Is there a bond in the 4fπu state of an electron and the charges 1.3 and 1.3?

An electron in ℝ³ has H = −½Δ − 1.3/r_A − 1.3/r_B in atomic units, with A and B fixed R apart. In ξ = (r_A+r_B)/R and η = (r_B−r_A)/R, the level that becomes 4f in the united atom, 4fπu, has axial angular momentum m = 1, no node in ξ and 2 nodes in η. With its energy E(R), does W = E + 1.69/R have a well, or dip under its limit at infinite R?

Bounds are rounded outwards (lower ones down, upper ones up), with the well's depth rounded down and distances after "good to" up. The percentage comes from the printed numbers.

At large R, 4fπu becomes the symmetric pair of n = 3 parabolic states with n₁ = 0, n₂ = 1, at −169/1800. There W ≈ −0.09389 + 39/(100R) − 9/(2R²) + 90/(13R³) (uncertified), which repels at long range through the charges 1.3 and 0.3 of the fragments.

With E = −2p²/R², 2r_Ar_B(H−E) is the sum of X = −∂(ξ²−1)∂ + 1/(ξ²−1) + p²(ξ²−1) − 2.6Rξ on ξ > 1 and Y = −∂(1−η²)∂ + 1/(1−η²) + p²(1−η²) on |η| < 1. X's lowest eigenvalue α and Y's third β grow with p and cancel at the level, so 4fπu lies above a trial energy exactly when α + β > 0 there. On Laguerre and Legendre series, X and Y are diagonal plus a sum of squares. Dropping the squares beyond a cut gives exact floors under α and β, and zeroing the coefficients beyond it gives ceilings.
An uncertified scan of the curve suggests three distances, and their energies the trial value W = −0.094, where p² = 0.845R + 0.047R²:
R = 10, p² ≈ 13.150: α ≥ −17.3 and β ≥ 19.5, so α + β ≥ 2.2.
R = 15, p² ≈ 23.250: α ≤ −26.50 and β ≤ 26.48, so α + β ≤ −0.02.
R = 20, p² ≈ 35.700: α ≥ −35.54 and β ≥ 35.62, so α + β ≥ 0.08.
So W is under −0.094 at 15 but above it at 10 and 20, and has a minimum between. Shorter cuts at N Laguerre and L Legendre terms of the right parity show how many that takes:
N | L | W(10) ≥ | W(15) ≤ | W(20) ≥ | well? | time
2 | 3 | −0.06865 | −0.09373 | −0.11124 | undecided | 10 ms
2 | 4 | −0.06701 | −0.09411 | −0.09475 | undecided | 10 ms
3 | 5 | −0.06596 | −0.09421 | −0.09365 | yes | 10 ms

Closer triples narrow it. W(17) is at least 0.00015 under W(16) and 0.00026 under W(18). W(16.8) is at least 9.4×10⁻⁶ under W(16.6) and 8.6×10⁻⁶ under W(17). W(16.8) is at least 1.0×10⁻⁷ under W(16.78) and 7.8×10⁻⁸ under W(16.82). So a minimum lies within 0.02 of 16.8, where W ≤ −0.09515.

Here are more enclosures along 4fπu. The kinetic energy T, and W's slope, which the virial theorem gives as −(W+T)/R from unrounded values, are uncertified.
R | E | W + 169/1800 | T | slope
10 | [−0.2350, −0.2349] | [0.0278, 0.0280] | 0.198 | −0.013
13 | [−0.21947, −0.21946] | [0.00441, 0.00443] | 0.140 | −0.0039
17 | [−0.19457, −0.19456] | [−0.00127, −0.00125] | 0.0937 | 8.6×10⁻⁵
21 | [−0.17333, −0.17332] | [0.00103, 0.00105] | 0.0758 | 0.00081
27 | [−0.15118, −0.15117] | [0.00530, 0.00532] | 0.0751 | 0.00050
35.3 | [−0.13478, −0.13477] | [0.00698, 0.00700] | 0.0869 | −1×10⁻⁷
42 | [−0.12749, −0.12748] | [0.00663, 0.00665] | 0.0906 | −7.9×10⁻⁵

To cover the gaps between these points, note that the product RE falls as R grows, with slope −T. So a floor under E at R keeps W ≥ −0.0962 inwards as far as (RE + 1.69)/(−0.0962):
E(35.3) ≥ −0.1348 gives RW ≥ −3.06844, good to 31.9.
E(31.9) ≥ −0.1401 gives RW ≥ −2.77919, good to 28.9.
E(28.9) ≥ −0.1463 gives RW ≥ −2.53807, good to 26.4.
E(26.4) ≥ −0.153 gives RW ≥ −2.3492, good to 24.5.
E(24.5) ≥ −0.1591 gives RW ≥ −2.20795, good to 23.
E(23) ≥ −0.1648 gives RW ≥ −2.1004, good to 21.9.
E(21.9) ≥ −0.1693 gives RW ≥ −2.01767, good to 20.98.
E(20.98) ≥ −0.1735 gives RW ≥ −1.95003, good to 20.28.
E(20.28) ≥ −0.1768 gives RW ≥ −1.895504, good to 19.71.
E(19.71) ≥ −0.1796 gives RW ≥ −1.849916, good to 19.23.
In all, 39 steps reach 0, the shortest 0.16 long at R = 16.5. W ≥ −0.0954 takes 79 steps (0.4 s). W ≥ −0.09519 takes 220 steps (1.2 s).

So the least W for R ≤ 35.3 is in [−0.09519, −0.09515], a gap of 3.2% of the depth 0.00126 that comes next. 4fπu is bound by at least 0.00126 hartree (0.034 eV) against −169/1800, behind a barrier that rises at least 0.0069 above that limit, as W(35.3) ≥ −0.0869. Multiplying both charges by t, at R/t, multiplies E by t² and the repulsion by t³, so it stays bound for t < 1 + 0.00126×16.8/1.69, which is at least 1.012.